⁴⁶Ca in the f7/2–p3/2–p1/2–f5/2 shell model with a quadrupole force, spin 0

⁴⁶Ca is modelled as six neutrons outside an inert ⁴⁰Ca core, in the finite basis of the orbits 0f7/2, 1p3/2, 1p1/2 and 0f5/2 at ε = 0, 2.1, 4 and 6.5 MeV. They interact only through the force −0.06 MeV·(r₁r₂/b²)² P₂(cos θ₁₂) between distinct nucleons, for oscillator orbitals of length b. Bound E, the lowest of the 137 levels with spin I = 0.

Bounds are rounded outwards (lower ones down, upper ones up). Gaps come from the printed numbers.

Some diagonal elements of the interaction V, in MeV:
f7/2–f7/2, J = 0, 2, 4, 6: −0.289, −0.135, 0.096, 0.096
f7/2–p3/2, J = 2…5: −0.180, 0.089, 0.058, 0.135
f7/2–p1/2, J = 3, 4: 0, 0
p3/2–p3/2, J = 0, 2: −0.243, 0.146
p3/2–p1/2, J = 1, 2: 0.243, 0.049
p1/2–p1/2, J = 0: 0
Between J = 0 pairs in f7/2, p3/2, p1/2, f5/2, V ≈ [−0.289, −0.305, 0, −0.040; −0.305, −0.243, −0.344, −0.059; 0, −0.344, 0, −0.291; −0.040, −0.059, −0.291, −0.278].

Average over all determinants of (f7/2)⁶. Pair counts times means of the unrounded V are 15·0.041 for f7/2–f7/2. With Σε = 0, this centroid, taken without regard to spin, is 0.62.

H is the sum over 15 pairs of V + (ε₁ + ε₂)/5, whose lowest eigenvalues are at least −0.392 (J = 0), −0.230 (J = 2), −0.054 (J = 4) and 0.088 (J = 6). So E ≥ 15·(−0.392) ≥ −5.88. By Yang's bound one pair state holds at most 6·16/(2·20) = 12/5 pairs, so filling the multiplets gives E ≥ (12/5)·(−0.392) + 12·(−0.230) + (3/5)·(−0.054) ≥ −3.74.

Minimizing ⟨H⟩ over two-body density matrices that obey necessary conditions gives a lower bound. Coupled to good angular momentum, the matrix has 94 entries, with ⟨I²⟩ = 0. D, Q and G require ⟨O†O⟩ ≥ 0 for O = aa, a†a† and a†a, and T1 and T2 require ⟨O†O + OO†⟩ ≥ 0 for a†a†a† and a†a†a, in blocks labelled by the rank of O. Where a row's optimum clearly violates a block not yet imposed, one is named.
conditions | blocks, largest size | E ≥ | gap | violated eigenvalue | time
D | 7, 8 | −1.7435 | 340% | G(3): −1.8 | 30 ms
DQ | 14, 8 | −0.7644 | 158% | G(3): −0.25 | 50 ms
DG | 15, 13 | −0.0388 | 23% | Q(4): −0.035 | 0.1 s
DQG | 22, 13 | −0.0270 | 20% | T2(3/2): −0.032 | 0.1 s
+T1 | 31, 28 | 0.0596 | 4.3% | T2(7/2): −0.0037 | 0.2 s
+T2 | 41, 89 | 0.0809 | 0.35% | – | 4 s
From above, seniority 0 (15 states, 10 ms) gives 0.2533 and diagonalization (3,952 states, 0.2 s) gives 0.0828. So 0.0809 ≤ E ≤ 0.0828 MeV, with the lower bound from the +T2 row, whose own certificate isn't printed. Gaps to that upper bound are shares of 0.5372 MeV, the trial state's gain below the centroid.

In the trial state, the DQG certificate's squares make up its gap of 0.1098 MeV (G 78%, D 14%, Q 8%). Of its 8 G blocks, these matter most. Listed, from unrounded values, are the lowest eigenvalue at the DQ optimum, the MeV lost if the block is dropped, and its squares' value in the trial state.
block | eigenvalue | loss | value
(2) | −0.15 | 0.081 | 0.04
(4) | −0.01 | 0.047 | 0.02
(3) | −0.25 | 0.030 | 0.01
(5) | −0.22 | 0.0077 | 0.01
(1) | −0.22 | 0.0062 | 0.002

The orbits' occupations (uncertified), and the number of pairs in the fullest J = 0 state:
optimum | f7/2 | p3/2 | p1/2 | f5/2 | pairs
DQ | 5.48 | 0.46 | 0.03 | 0.03 | 1.83
DQG | 5.86 | 0.14 | <0.001 | 0.002 | 1.29
+T1 | 5.90 | 0.10 | 0.001 | 0.01 | 1.42
+T2 | 5.91 | 0.08 | <0.001 | 0.005 | 1.44
seniority 0 | 5.98 | 0.02 | <0.001 | <0.001 | 1.51
diagonalization | 5.91 | 0.08 | <0.001 | 0.005 | 1.44

With ⟨H⟩ ≤ 0.09 added, the last rung proves that the lowest state has, on average, 5.86 to 5.95 nucleons in f7/2, 0.05 to 0.13 in p3/2, 0.00 to 0.01 in p1/2 and 0.00 to 0.02 in f5/2.